Weighted cluster bounds for the extended Hubbard model of poly(vinylidene p-phenylene)

An infinite chain of C8H6 units is modelled by one π orbital on each of the sites A, B, C, D, E, F, G, L (carbon). Each cell's bonds, with the far end's cell offset in brackets, are of four types:
  α: A–B, with t = 2.6
  β: C–D, C–L, E–F, F–G, with t = 2.4
  γ: D–E, G–L, with t = 2.4
  δ: A–C, F–A(1), with t = 2.2
Coordination numbers are 3 for A, C and F, 1 for B, and 2 for D, E, G and L.

  H = Σ_bonds [−t T_ij + V q_i q_j] + Σ_sites (U/2) q_i²,

with T_ij = Σ_σ (c†_iσ c_jσ + h.c.) and q_i = n_i − 1. Here V = 3 and U = 8. Energies are in eV. There is n = 1 electron per site, and e is the ground-state energy per site. How well do clusters of 2 to 8 sites bound e from below?

Bounds are rounded outwards (lower ones down, upper ones up), and levels are rounded down unless marked “about”. Unless stated otherwise, gaps and percentages come from the printed numbers.

Single bonds. Sharing each site's terms equally among its bonds writes H as a sum of two-site operators h.
  α, 1 per cell (1 = A, 2 = B): h = −2.6 T_12 + 3 q_1 q_2 + (4/3) q_1² + 4 q_2². With N = 0 to 4 electrons the lowest levels are 25/3, 8/3 − (1/15)√1921 ≥ −0.2553, −4.1627, 8/3 − (1/15)√1921 ≥ −0.2553 and 25/3.
  β, 4 per cell (1 = C, 2 = D): h = −2.4 T_12 + 3 q_1 q_2 + (4/3) q_1² + 2 q_2². The levels are 19/3, 5/3 − (1/15)√1321 ≥ −0.7564, −4.6363, 5/3 − (1/15)√1321 ≥ −0.7564 and 19/3.
  γ, 2 per cell (1 = D, 2 = E): h = −2.4 T_12 + 3 q_1 q_2 + 2(q_1² + q_2²). The levels are 7, −0.4, 0.5 − 0.1√2329 ≥ −4.3260, −0.4 and 7.
  δ, 2 per cell (1 = A, 2 = C): h = −2.2 T_12 + 3 q_1 q_2 + (4/3)(q_1² + q_2²). The levels are 17/3, −13/15, −4.5699, −13/15 and 17/3.
The minima add, so e ≥ [−4.1627 + 4 × (−4.6363) + 2 × (−4.326) + 2 × (−4.5699)]/8 ≥ −5.0625.

Upper bounds come from trial states. Uncorrelated sites, filled at random so as to minimize just the on-site terms, have energy 0. A Hartree–Fock state with no appreciable local spins and about equal densities on equivalent sites gives e ≤ −1.9073. Matrix-product states of bond dimension 16, 40 and 100 give e ≤ −2.1099, −2.1481 and −2.1518. A gap is the distance from a lower bound to −2.1518, relative to the energy 2.1518 gained over the uncorrelated sites.

Anderson's clusters. Averaging a ground state over the lattice's symmetries keeps its energy and gives equivalent terms equal means. The equivalent sites are C ~ F and D ~ E ~ G ~ L. So if a cluster operator h has the same total coefficient, for each type of term, as one cell of H, then 8e = ⟨h⟩, which is at least the lowest level λ of h over all sectors of particle number and Sᶻ. Particle–hole symmetry makes a chemical potential unnecessary. A cluster's means refer to the lowest state of h, or to a mixture if there are several. Several clusters (I, II, …) may share h, and then their λ add. In equal sharing, each of them counts once for every symmetric copy that it has per cell. The table gives the lower bound on e when each total is shared equally, and when the shares are optimized. Sites are named by position, so B1 is site B of cell 1.
row | sites | shape | bonds | largest sector | equal weights | optimized | gap | seconds
(a) | C0 D0 E0; A0 B0 C0; C0 D0 L0 | path; path; path | 1β 1γ; 1α 1δ; 2β | 9 | −3.2555 | −3.0656 | 42% | 0.1
(b) | A0 B0 C0 D0; C0 D0 E0 L0; F0 A1 B1 C1 | path; path; star | 1α 1β 1δ; 2β 1γ; 1α 2δ | 36 | −3.1949 | −2.6257 | 22% | 0.4
(c) | A0 C0 D0 E0; F0 A1 B1 C1; A0 C0 D0 L0 | path; star; star | 1β 1γ 1δ; 1α 2δ; 2β 1δ | 36 | −2.9841 | −2.4600 | 14% | 0.4
(d) | A0 B0 C0 D0 E0; E0 F0 G0 A1 C1 | path; tree | 1α 1β 1γ 1δ; 2β 2δ | 100 | −2.8390 | −2.5147 | 17% | 0.4
(e) | A0 B0 C0 D0 E0 L0; E0 F0 G0 A1 B1 C1 | tree; tree | 1α 2β 1γ 1δ; 1α 2β 2δ | 400 | −2.8520 | −2.4047 | 12% | 2
(f) | D0 E0 F0 G0 A1 B1 C1 | tree | 1α 2β 1γ 2δ | 1225 | −2.7949 | −2.3639 | 9.9% | 1
(g) | D0 E0 F0 G0 L0 A1 B1 C1 | tree | 1α 2β 2γ 2δ | 4900 | −2.5179 | −2.1983 | 2.2% | 9
With equal weights (e) loses to some smaller cluster. Optimized, (c) with 4 sites beats every equal-weight row.

Number the sites as listed, from 1. Row (a) has bonds β 12, γ 23 in I, α 12, δ 13 in II and β 12 13 in III. Its optimized weights round to
  h on I = −4.87 T_12 − 4.8 T_23 + 0.54 q_1² + 12.84 q_2² + 1.84 q_3² + 6.37 q_1 q_2 + 6 q_2 q_3.
  h on II = −2.6 T_12 − 4.4 T_13 + 4 q_1² + 4 q_2² + 3.32 q_3² + 3 q_1 q_2 + 6 q_1 q_3.
  h on III = −4.73(T_12 + T_13)/2 + 4.14 q_1² + 1.32(q_2² + q_3²)/2 + 5.63(q_1 q_2 + q_1 q_3)/2.
With 0, 1, 2, … electrons the lowest levels are about 27.59, 0.06, −10.013, −10.009, −10.013, 0.06, 27.59 on I; 20.32, 3.88, −6.32, −8.903, −6.32, 3.88, 20.32 on II; 11.09, −0.13, −5.610, −5.611, −5.610, −0.13, 11.09 on III. The proved minima give e ≥ [−10.0128 − 8.9034 − 5.6106]/8 ≥ −3.0659. A separate certificate, not shown, has less rounded coefficients, and its own minima over all particle numbers give −3.0656.

Row (c) has bonds β 23, γ 34, δ 12 in I, α 23, δ 12 24 in II and β 23 24, δ 12 in III. Its optimized weights round to
  h on I = −3.93 T_23 − 4.8 T_34 + 0.87 q_2² + 12.28 q_3² + 1.96 q_4² + 6.43 q_2 q_3 + 6 q_3 q_4.
  h on II = −2.6 T_23 − 2.41(T_12 + T_24)/2 + 3.89 q_2² + 4 q_3² + 0.4(q_1² + q_4²)/2 + 3 q_2 q_3 + 3.79(q_1 q_2 + q_2 q_4)/2.
  h on III = −5.67(T_23 + T_24)/2 − 1.99 T_12 + 0.11 q_1² + 6.73 q_2² + 1.76(q_3² + q_4²)/2 + 5.57(q_2 q_3 + q_2 q_4)/2 + 2.21 q_1 q_2.
The levels are about 27.54, 0.81, −8.822, −8.823, −8.823, −8.823, −8.822, 0.81, 27.54 on I; 15.08, 2.83, −4.04, −4.220, −4.221, −4.220, −4.04, 2.83, 15.08 on II; 16.38, 0.29, −6.638, −6.636, −6.636, −6.636, −6.638, 0.29, 16.38 on III. The proved minima give e ≥ [−8.8235 − 4.2211 − 6.6385]/8 ≥ −2.4604. A separate certificate with less rounded coefficients gives −2.4600.

Row (f) has bonds α 56, β 23 34, γ 12, δ 35 57. In its certificate, h is the sum over rows of the coefficient times the average of the operators.
operators | equal share | mean at equal shares (uncertified) | optimized coefficient, rounded
T_ij on β bonds, total −9.6:
  T_23 | 1/2 | 0.74 | −7.39
  T_34 | 1/2 | 1.77 | −2.21
T_ij on δ bonds, total −4.4:
  T_35 | 1/2 | 0.36 | −3.29
  T_57 | 1/2 | 1.03 | −1.11
q_i² on C and F, total 8:
  q_3² | 1/2 | 0.46 | 8
  q_7² | 1/2 | 0.15 | 0
q_i² on D, E, G and L, total 16:
  q_1² | 1/3 | 0.40 | 2.49
  q_2² | 1/3 | 0.43 | 12.43
  q_4² | 1/3 | 0.42 | 1.08
q_i q_j on β bonds, total 12:
  q_2 q_3 | 1/2 | −0.15 | 8.16
  q_3 q_4 | 1/2 | −0.37 | 3.84
q_i q_j on δ bonds, total 6:
  q_3 q_5 | 1/2 | −0.06 | 4.36
  q_5 q_7 | 1/2 | −0.12 | 1.64
The terms that leave no choice add −2.6 T_56 − 4.8 T_12 + 4 q_5² + 4 q_6² + 3 q_5 q_6 + 6 q_1 q_2.
The levels are about 59.00, 25.23, 3.45, −7.26, −13.91, −17.13, −18.908, −18.912, −18.908, −17.13, −13.91, −7.26, 3.45, 25.23, 59.00. The proved minimum gives e ≥ −18.9118/8 ≥ −2.3640. A separate certificate with less rounded coefficients gives −2.3639. Equal weights let ⟨T_34⟩ exceed ⟨T_23⟩ by 1.03, and the optimum brings both to about 1.26.

Reweighting (f) gains 0.4310, or 67% of its gap at equal weights. By the unrounded bounds of separate runs, reweighting only T_ij gives 41% of that gain, only q_i² gives 22% and only q_i q_j gives 19%. Reweighting all but T_ij gives 79%, all but q_i² gives 45% and all but q_i q_j gives 99%.

The gap 0.2121 of (f) splits among the terms of H by the difference of their uncertified means:
term | coefficient per site | mean in the bound | in the best trial state | part of the gap
T_ij on α bonds | −0.325 | 1.5420 | 1.6489 | −0.035
T_ij on β bonds | −1.2 | 1.2566 | 1.1834 | 0.088
T_ij on γ bonds | −0.6 | 1.4102 | 1.2750 | 0.081
T_ij on δ bonds | −0.55 | 0.6723 | 0.5733 | 0.054
q_i² on A | 0.5 | 0.3791 | 0.3589 | −0.010
q_i² on B | 0.5 | 0.2935 | 0.3028 | 0.005
q_i² on C and F | 1 | 0.4204 | 0.3963 | −0.024
q_i² on D, E, G and L | 2 | 0.3886 | 0.3720 | −0.033
q_i q_j on α bonds | 0.375 | −0.2389 | −0.2599 | −0.008
q_i q_j on β bonds | 1.5 | −0.2150 | −0.1850 | 0.045
q_i q_j on γ bonds | 0.75 | −0.2405 | −0.1990 | 0.031
q_i q_j on δ bonds | 0.75 | −0.1071 | −0.0830 | 0.018

Result: −2.1983 ≤ e ≤ −2.1518 eV, a gap of 2.2%. The lower bound comes from row (g), by a separate certificate that is not shown. The best mean-field energy found, −1.9073, is too high by 0.2445 to 0.2910.